Positive kernels for the spin-½ chain with Ising couplings 1/r², short-range XX bonds and short-range Ising bonds

Each site n ∈ ℤ has a spin Sₙ of length ½ (ħ = 1), and

H = Σₙ Σᵣ J(r) SᶻₙSᶻₙ₊ᵣ + Σₙ [SˣₙSˣₙ₊₁ + SʸₙSʸₙ₊₁ + 0.5 SᶻₙSᶻₙ₊₁],

with J(r) = 1/r² for every r ≥ 1. Bound the ground-state energy per site, e, with no cut-off on the range.

Bounds are rounded outwards (lower ones down, upper ones up), and each term of a lower bound, such as the self-energy, is rounded down. Gaps and percentages come from the printed numbers.

For a block of ℓ adjacent spins with total spin T, let Q(ℓ) = (Tᶻ)² ≥ 0. Summed over positions, it holds each pair at distance r < ℓ with weight 2(ℓ − r), and each (Sᶻₙ)² with weight ℓ. Since J = 1, 1/4, 1/9, 1/16, 1/25, 1/36, … is convex, the numbers a(ℓ) = [J(ℓ − 1) − 2J(ℓ) + J(ℓ + 1)]/2 are positive: a(4) = 47/3600, a(5) = 37/7200, a(6) ≈ 0.00243, a(7) ≈ 0.00129, …. Per site, the sum of a(ℓ)Q(ℓ) over ℓ ≥ 4 is ½G(0) (Sᶻₙ)² + Σᵣ G(r) SᶻₙSᶻₙ₊ᵣ, where G equals J for r ≥ 3 and continues inwards along a straight line, G(2) = 23/144, G(1) = 5/24 and G(0) = 37/144. G is called a positive kernel because this operator is nonnegative. Odd blocks have half-integer spin and Q ≥ 1/4, so it is even at least (1/4)[a(5) + a(7) + …] ≥ 0.0018.

Taking that operator out of H leaves J − G = 19/24 at r = 1 and 13/144 at r = 2, the short-range terms, and the self-energy −(37/288) (Sᶻₙ)² = −37/1152. Apart from that constant, this is the sum of the translates of

K = (31/48) (Sᶻ₁Sᶻ₂ + Sᶻ₂Sᶻ₃) + (13/144) Sᶻ₁Sᶻ₃ + (1/2) (Sˣ₁Sˣ₂ + Sʸ₁Sʸ₂ + Sˣ₂Sˣ₃ + Sʸ₂Sʸ₃),

and so at least K's lowest level per site. The sectors of K begin at −0.54131 for total Sᶻ = ±½ (3 states) and 199/576 ≈ 0.345 for ±3/2 (1). So e ≥ −0.5414 − 0.0322 + 0.0018 = −0.5718.

A matrix-product state of bond dimension 24, with blocks of over 49 spins bounded piecewise by Cauchy–Schwarz, gives e ≤ −0.507. It has ⟨Q(4)⟩ = 0.23, ⟨Q(5)⟩ = 0.29, ⟨Q(6)⟩ = 0.25, ⟨Q(7)⟩ = 0.30 and ⟨Q(12)⟩ = 0.28. Its Σ a(ℓ)[⟨Q(ℓ)⟩ − min Q(ℓ)] over 4 ≤ ℓ ≤ 49 is 0.0043, which is 7% of the gap from −0.507 down to −0.5718.

Using only blocks with ℓ ≥ 6 gives G(0), …, G(4) ≈ 0.1011, 0.0889, 0.0767, 0.0644, 0.0522, so J − G ≈ 0.9111, 0.1733, 0.0467, 0.0103. Sharing each remaining term unevenly among its copies on five spins gives

K = 0.2 Sᶻ₁Sᶻ₂ + 0.50555 Sᶻ₂Sᶻ₃ + 0.50555 Sᶻ₃Sᶻ₄ + 0.2 Sᶻ₄Sᶻ₅ + 0.1733 Sᶻ₂Sᶻ₄ + 0.02335 Sᶻ₁Sᶻ₄ + 0.02335 Sᶻ₂Sᶻ₅ + 0.0103 Sᶻ₁Sᶻ₅ + 0.2 (Sˣ₁Sˣ₂ + Sʸ₁Sʸ₂) + 0.3 (Sˣ₂Sˣ₃ + Sʸ₂Sʸ₃) + 0.3 (Sˣ₃Sˣ₄ + Sʸ₃Sʸ₄) + 0.2 (Sˣ₄Sˣ₅ + Sʸ₄Sʸ₅).

The sectors of K begin at −0.5233 for total Sᶻ = ±½, −0.290 for ±3/2 and 0.41035 for ±5/2. So e ≥ −0.5233 − 0.0127 (self-energy) + 0.0005 (odd blocks) − 0.0001 (rounding of the couplings) = −0.5356.

Below, couplings that fit in a cluster are bounded by minimizing over density matrices with equal left and right marginals. The longer ones are each set to their least value, −0.25 J(r), or absorbed in a kernel that equals J at those distances. It is the straight line, or an optimized one that may hold any squares of weighted sums of 25 adjacent spins and reweight the odd blocks. A gap is the distance to −0.507 as a fraction of |e| ≈ 0.507.

spins | ΣJ beyond the cluster | bond by bond | gap | straight line | gap | optimized | gap | its time
3 | 0.39 | −0.662 | 31% | −0.5716 | 13% | −0.5712 | 13% | 0.08 s
4 | 0.28 | −0.653 | 29% | −0.5716 | 13% | −0.5712 | 13% | 0.1 s
5 | 0.22 | −0.588 | 16% | −0.535 | 5.5% | −0.535 | 5.5% | 0.1 s
6 | 0.18 | −0.584 | 15% | −0.535 | 5.5% | −0.535 | 5.5% | 0.3 s
7 | 0.15 | −0.560 | 10% | −0.523 | 3.2% | −0.523 | 3.2% | 0.5 s
8 | 0.13 | −0.558 | 10% | −0.523 | 3.2% | −0.523 | 3.2% | 3 s

Altogether −0.523 ≤ e ≤ −0.507. The lower bound comes from the table's optimized entry for seven spins, by a separate certificate that is not printed. On eight spins the optimized kernel leaves a gap of 0.016, 3.2 times smaller than the 0.051 from bounding far bonds one by one. The kernels there, and the uncertified means of SᶻₙSᶻₙ₊ᵣ, are:

r | J | straight-line G | optimized G | mean with the optimized G | in the trial state
0 | – | 0.042 | 0.045 | – | –
1 | 1.0 | 0.039 | 0.044 | −0.160 | −0.157
2 | 0.25 | 0.035 | 0.041 | 0.078 | 0.076
3 | 0.11 | 0.032 | 0.038 | −0.074 | −0.065
4 | 0.063 | 0.029 | 0.033 | 0.063 | 0.051
5 | 0.040 | 0.025 | 0.029 | −0.074 | −0.047
6 | 0.028 | 0.022 | 0.024 | 0.078 | 0.041
7 | 0.020 | 0.019 | 0.020 | −0.160 | −0.039